Bounds on the magnetization curve of the spin-1/2 Heisenberg antiferromagnet on the triangle-decorated dice lattice, J = (1, 1, 1)

Spins 1/2 sit on the infinite dice lattice with an extra site joined to both ends of every bond. Its 2D cell has nine sites (A, B1, B2, C1 to C6), and B1(1,0) is B1 shifted by (1,0) cells. Each cell's 18 bonds form three symmetry classes:
class 1, J₁ = 1: A–B1, A–B1(1,0), A–B1(0,1), A–B2, A–B2(−1,0), A–B2(0,−1) (original bonds, making a connected net)
class 2, J₂ = 1: B1–C1, B1–C3(0,−1), B1–C4, B2–C2, B2–C5, B2–C6(0,1) (making three-arm stars)
class 3, J₃ = 1: A–C1(1,0), A–C2, A–C3, A–C4, A–C5(−1,0), A–C6 (making six-arm stars)
H = Σ J Sᵢ·Sⱼ − h Σ Sᶻᵢ counts each bond once, with ħ = 1. Bound the ground-state energy per site e at every h ≥ 0, and the field h* at which all spins become polarized.

Decimal bounds and ranges are rounded outwards (lower ends down, upper ends up). Gaps come from the rounded bounds.

Let c₁, c₂, c₃ be the mean of ⟨S·S⟩ over each class, and m that of ⟨Sᶻ⟩, which by site letter is m = (1/9)m(A) + (2/9)m(B) + (2/3)m(C). Then e = (2/3)c₁ + (2/3)c₂ + (2/3)c₃ − hm. A piece with total spin T has Tᶻ ≤ T, so any rising line under its levels, plotted against T, is an operator inequality in Tᶻ. Averaged over the piece's symmetry copies, it holds for these means in any state. S₁, S₂, … are a piece's spins as listed, and a sum of spins shares its letter with its quantum number.

The bond A–B1 has levels −3/4, 1/4 at T = 0, 1, so c₁ ≥ max[−3/4, m(A) + m(B) − 3/4].
The bond B1–C1 likewise gives c₂ ≥ max[−3/4, m(B) + m(C) − 3/4].
The bond A–C1(1,0) likewise gives c₃ ≥ max[−3/4, m(A) + m(C) − 3/4].
(a) On the triangle {A, B1, C4}, T = S₁+S₂+S₃ gives S₁·S₂ + S₁·S₃ + S₂·S₃ = (1/2)T(T+1) − 9/8. Its lowest level for each T is −3/4, 3/4 at T = 1/2, 3/2, and Tᶻ averages to m(A) + m(B) + m(C). So
  c₁ + c₂ + c₃ ≥ max[−3/4, (3/2)m(A) + (3/2)m(B) + (3/2)m(C) − 3/2].
(b) On the bow tie {A, B1, C4, B2, C2}, K = S₂+S₃, L = S₄+S₅, M = K+L and T = S₁+M give S₁·M + S₄·S₅ + S₂·S₃ = (1/2)T(T+1) − (1/2)M(M+1) + (1/2)L(L+1) + (1/2)K(K+1) − 15/8. Its lowest level for each T is −3/2, −1, 3/2 at T = 1/2, 3/2, 5/2, and Tᶻ averages to m(A) + 2m(B) + 2m(C). So
  2c₁ + 2c₂ + 2c₃ ≥ max[−3/2, (1/2)m(A) + m(B) + m(C) − 7/4, (5/2)m(A) + 5m(B) + 5m(C) − 19/4].

Minimizing e under these, with c₁ ≤ 1/4, c₂ ≤ 1/4, c₃ ≤ 1/4, |m(A)| ≤ 1/2, |m(B)| ≤ 1/2 and |m(C)| ≤ 1/2, gives a broken line:
h | optimal c₁, c₂, c₃ | optimal m(A), m(B), m(C) | e ≥
0 to 3/2 | −1/4, −3/4, 1/4 | 1/2, −1/2, 1/2 | −1/2 − (5/18)h
3/2 to 15/2 | −1/6, 1/12, −5/12 | −1/6, 1/3, 1/2 | −1/3 − (7/18)h
above 15/2 | 1/4, 1/4, 1/4 | 1/2, 1/2, 1/2 | 1/2 − (1/2)h
As e is concave in h, and its slope is at least −1/2, only the corners need proof, each by a positive combination of the inequalities:
  h = 0: e = (2/3)(c₁ + c₂ + c₃) ≥ −1/2
  h = 3/2: e = (2/3)(−m(C)) + (1/6)(4c₁ + 4c₂ + 4c₃ − m(A) − 2m(B) − 2m(C)) ≥ −1/3 − 7/12 = −11/12
  h = 15/2: e = (10/3)(−m(C)) + (1/6)(4c₁ + 4c₂ + 4c₃ − 5m(A) − 10m(B) − 10m(C)) ≥ −5/3 − 19/12 = −13/4

Trial states give upper bounds. In the cone state the spins have azimuth 0° at A, 120° at B1, 120° at B2, 240° at C1, 240° at C2, 240° at C3, 240° at C4, 240° at C5, 240° at C6 in every cell, and one polar angle θ. So e ≤ −(1/4) sin²θ + (1/2) cos²θ − (1/2)h cos θ, which is least at cos θ = (1/3)h, up to 1.
State 1 has A down and the rest up: c₁ = −1/4, c₂ = 1/4, c₃ = −1/4 and m = 7/18, so e ≤ −1/6 − (7/18)h.
State 2 has all spins up: c₁ = 1/4, c₂ = 1/4, c₃ = 1/4 and m = 1/2, so e ≤ 1/2 − (1/2)h.

The pieces are added one at a time below. Gaps are relative to 0.250, the size of the trial energy at h = 0. The last column is what the inequalities allow once e is at most the trial energy, before that is rounded.
h | e ≥ from bonds | with (a) | with (b) | e ≤ | gap | m over its saturated value
0 | −1.500 | −0.500 | −0.500 | −0.250 (cone) | 100% | ≤ 0.80
2 | −1.834 | −1.278 | −1.112 | −0.944 (state 1) | 67% | 0.44 to 0.84
4 | −2.389 | −2.056 | −1.889 | −1.722 (state 1) | 67% | 0.64 to 0.88
6 | −3.167 | −2.834 | −2.667 | −2.500 (state 2) | 67% | 0.70 to 1.00

Above h = 15/2 the lower bound equals the polarized state's energy, so h* ≤ 15/2. The cone is lower than that state up to h = 3. Small tilts εu, with u = 3, −1, −1, 0, 0, 0, 0, 0, 0 on A, B1, B2, C1, C2, C3, C4, C5, C6, do better. As Σ(uᵢ − uⱼ)² is 96, 6 and 54 by class, they change a cell's energy by ε²/2 times hΣSᵢuᵢ² − ΣJSᵢSⱼ(uᵢ − uⱼ)² = (11/2)h − 39, which is negative for h < 78/11. So 7.090 ≤ h* ≤ 7.500.